Bounds on the magnetization curve of the mixed-spin (1, 1/2) Heisenberg antiferromagnet on a partly diamond-decorated Union Jack lattice, J = (1/5, 1, 1/5)

Spins 1 (A and C sites) and 1/2 (B sites) sit on the infinite Union Jack lattice with each bond of one kind replaced by a bonded pair of sites, each joined to both its ends. Its 2D cell has six sites (A, B, C1 to C4), and C1(0,−1) is C1 shifted by (0,−1) cells. Each cell's 14 bonds form three symmetry classes:
class 1, J₁ = 1/5: A–C1, A–C1(0,−1), A–C2, A–C2(1,0), A–C3, A–C3(1,0), A–C4, A–C4(0,−1) (making a connected net)
class 2, J₂ = 1: C1–C4, C2–C3 (making dimers)
class 3, J₃ = 1/5: A–B, A–B(1,0), A–B(0,1), A–B(1,1) (original bonds, making a connected net)
H = Σ J Sᵢ·Sⱼ − h Σ Sᶻᵢ counts each bond once, with ħ = 1. Bound the ground-state energy per site e at every h ≥ 0, and the field h* at which all spins become polarized.

Decimal bounds and ranges are rounded outwards (lower ends down, upper ends up), the cone's coefficient of sin²θ up and its highest h down. Gaps come from the rounded bounds.

Let c₁, c₂, c₃ be the mean of ⟨S·S⟩ over each class, and m that of ⟨Sᶻ⟩, which by site letter is m = (1/6)m(A) + (1/6)m(B) + (2/3)m(C). Then e = (4/15)c₁ + (1/3)c₂ + (2/15)c₃ − hm. A piece with total spin T has Tᶻ ≤ T, so any rising line under its levels, plotted against T, is an operator inequality in Tᶻ. Averaged over the piece's symmetry copies, it holds for these means in any state. S₁, S₂, … are a piece's spins as listed, and a sum of spins shares its letter with its quantum number.

The bond A–C1 has levels −2, −1, 1 at T = 0, 1, 2, so c₁ ≥ max[−2, m(A) + m(C) − 2, 2m(A) + 2m(C) − 3].
The bond C1–C4 likewise gives c₂ ≥ max[−2, 2m(C) − 2, 4m(C) − 3].
The bond B–A has levels −1, 1/2 at T = 1/2, 3/2, so c₃ ≥ max[−1, (3/2)m(A) + (3/2)m(B) − 7/4].
(a) On the triangle {A, C1, C4}, T = S₁+S₂+S₃ gives S₁·S₂ + S₁·S₃ + S₂·S₃ = (1/2)T(T+1) − 3. Its lowest level for each T is −3, −2, 0, 3 at T = 0, 1, 2, 3, and Tᶻ averages to m(A) + 2m(C). So
  2c₁ + c₂ ≥ max[−3, m(A) + 2m(C) − 3, 2m(A) + 4m(C) − 4, 3m(A) + 6m(C) − 6].
(b) On the 5-site piece {A, B, B(1,0), C1, C4}, K = S₄+S₅, L = S₂+S₃+K and T = S₁+L give S₁·L + S₄·S₅ = (1/2)T(T+1) − (1/2)L(L+1) + (1/2)K(K+1) − 3. Its lowest level for each T is −4, −4, −3, 0, 4 at T = 0, 1, 2, 3, 4, and Tᶻ averages to m(A) + 2m(B) + 2m(C). So
  2c₁ + c₂ + 2c₃ ≥ max[−4, m(A) + 2m(B) + 2m(C) − 5, 3m(A) + 6m(B) + 6m(C) − 9, 4m(A) + 8m(B) + 8m(C) − 12].
(c) On the braced square {A, A(1,0), C2(1,0), C3(1,0)}, K = S₁+S₂, L = S₃+S₄ and T = K+L give K·L + 3S₃·S₄ = (1/2)T(T+1) + L(L+1) − (1/2)K(K+1) − 6. Its lowest level for each T is −6, −6, −6, −1, 7 at T = 0, 1, 2, 3, 4, and Tᶻ averages to 2m(A) + 2m(C). So
  4c₁ + 3c₂ ≥ max[−6, 10m(A) + 10m(C) − 16, 16m(A) + 16m(C) − 25].

Minimizing e under these, with c₁ ≤ 1, c₂ ≤ 1, c₃ ≤ 1/2, |m(A)| ≤ 1, |m(B)| ≤ 1/2 and |m(C)| ≤ 1, gives a broken line:
h | optimal c₁, c₂, c₃ | optimal m(A), m(B), m(C) | e ≥
0 to 6/13 | 0, −2, −1 | 1, −1/2, 0 | −4/5 − (1/12)h
6/13 to 22/25 | −9/34, −28/17, −31/34 | 8/17, 3/34, 3/17 | −63/85 − (43/204)h
22/25 to 1 | −1/3, −14/9, −1/2 | 1/3, 1/2, 2/9 | −91/135 − (31/108)h
1 to 6/5 | −1/3, −4/3, −1/2 | 1/3, 1/2, 1/3 | −3/5 − (13/36)h
6/5 to 8/5 | −1/2, −1, −1/2 | 0, 1/2, 1/2 | −8/15 − (5/12)h
8/5 to 54/25 | −3/14, −1, −11/14 | 2/7, 5/14, 1/2 | −52/105 − (37/84)h
54/25 to 12/5 | −1/6, 1/3, −1 | 1/3, 1/6, 5/6 | −1/15 − (23/36)h
12/5 to 102/35 | 1/6, 1, −2/3 | 4/9, 5/18, 1 | 13/45 − (85/108)h
above 102/35 | 1, 1, 1/2 | 1, 1/2, 1 | 2/3 − (11/12)h
As e is concave in h, and its slope is at least −11/12, only the corners need proof, each by a positive combination of the inequalities. For example:
  h = 0: e = (1/6)c₂ + (1/15)(2c₁ + c₂ + 2c₃) + (1/30)(4c₁ + 3c₂) ≥ −1/3 − 4/15 − 1/5 = −4/5
  h = 6/5: e = (1/15)(−m(B)) + (1/5)(c₂ − 2m(C)) + (1/15)(2c₁ + c₂ − 2m(A) − 4m(C)) + (1/15)(2c₁ + c₂ + 2c₃ − m(A) − 2m(B) − 2m(C)) ≥ −1/30 − 2/5 − 4/15 − 1/3 = −31/30
  h = 102/35: e = (8/35)(−m(C)) + (1/5)(c₂ − 4m(C)) + (1/105)(2c₃ − 3m(A) − 3m(B)) + (8/105)(2c₁ + c₂ − 3m(A) − 6m(C)) + (2/35)(2c₁ + c₂ + 2c₃ − 4m(A) − 8m(B) − 8m(C)) ≥ −8/35 − 3/5 − 1/30 − 16/35 − 24/35 = −421/210

Trial states give upper bounds. In the cone state the spins have azimuth 0° at A, 180° at B, 100° at C1, 105° at C2, 260° at C3, 255° at C4 in every cell, and one polar angle θ. So e ≤ −0.4264 sin²θ + (2/3) cos²θ − (11/12)h cos θ, which is least at cos θ ≈ 0.4193 h, up to 1.
State 1 has each class-2 bond at its lowest level with T = Tᶻ = 0, and the other spins up: c₁ = 0, c₂ = −2, c₃ = 1/2 and m = 1/4, so e ≤ −3/5 − (1/4)h.
State 2 has each class-2 bond at its lowest level with T = Tᶻ = 1, and the other spins up: c₁ = 1/2, c₂ = −1, c₃ = 1/2 and m = 7/12, so e ≤ −2/15 − (7/12)h.
State 3 has all spins up: c₁ = 1, c₂ = 1, c₃ = 1/2 and m = 11/12, so e ≤ 2/3 − (11/12)h.

The pieces are added one at a time below. Gaps are relative to 0.600, the size of the trial energy at h = 0. The last column is what the inequalities allow once e is at most the trial energy, before that is rounded.
h | e ≥ from bonds | with (a) | with (b) | with (c) | e ≤ | gap | m over its saturated value
0 | −1.334 | −0.934 | −0.867 | −0.800 | −0.600 (state 1) | 33% | ≤ 0.40
0.5 | −1.375 | −0.975 | −0.909 | −0.847 | −0.725 (state 1) | 20% | ≤ 0.48
1 | −1.417 | −1.017 | −0.962 | −0.962 | −0.850 (state 1) | 19% | 0.05 to 0.57
1.5 | −1.500 | −1.225 | −1.159 | −1.159 | −1.008 (state 2) | 25% | 0.17 to 0.72
2 | −1.700 | −1.434 | −1.377 | −1.377 | −1.300 (state 2) | 13% | 0.36 to 0.82
2.5 | −1.942 | −1.809 | −1.679 | −1.679 | −1.625 (state 3) | 9.0% | 0.57 to 1.00

Above h = 102/35 the lower bound equals the polarized state's energy, so h* ≤ 102/35. The cone is lower than that state up to h = 2.384. Small tilts εu, with u = 5, −2, −1, −1, −1, −1 on A, B, C1, C2, C3, C4, do better. As Σ(uᵢ − uⱼ)² is 288, 0 and 196 by class, they change a cell's energy by ε²/2 times hΣSᵢuᵢ² − ΣJSᵢSⱼ(uᵢ − uⱼ)² = 31h − 386/5, which is negative for h < 386/155. So 2.490 ≤ h* ≤ 2.915.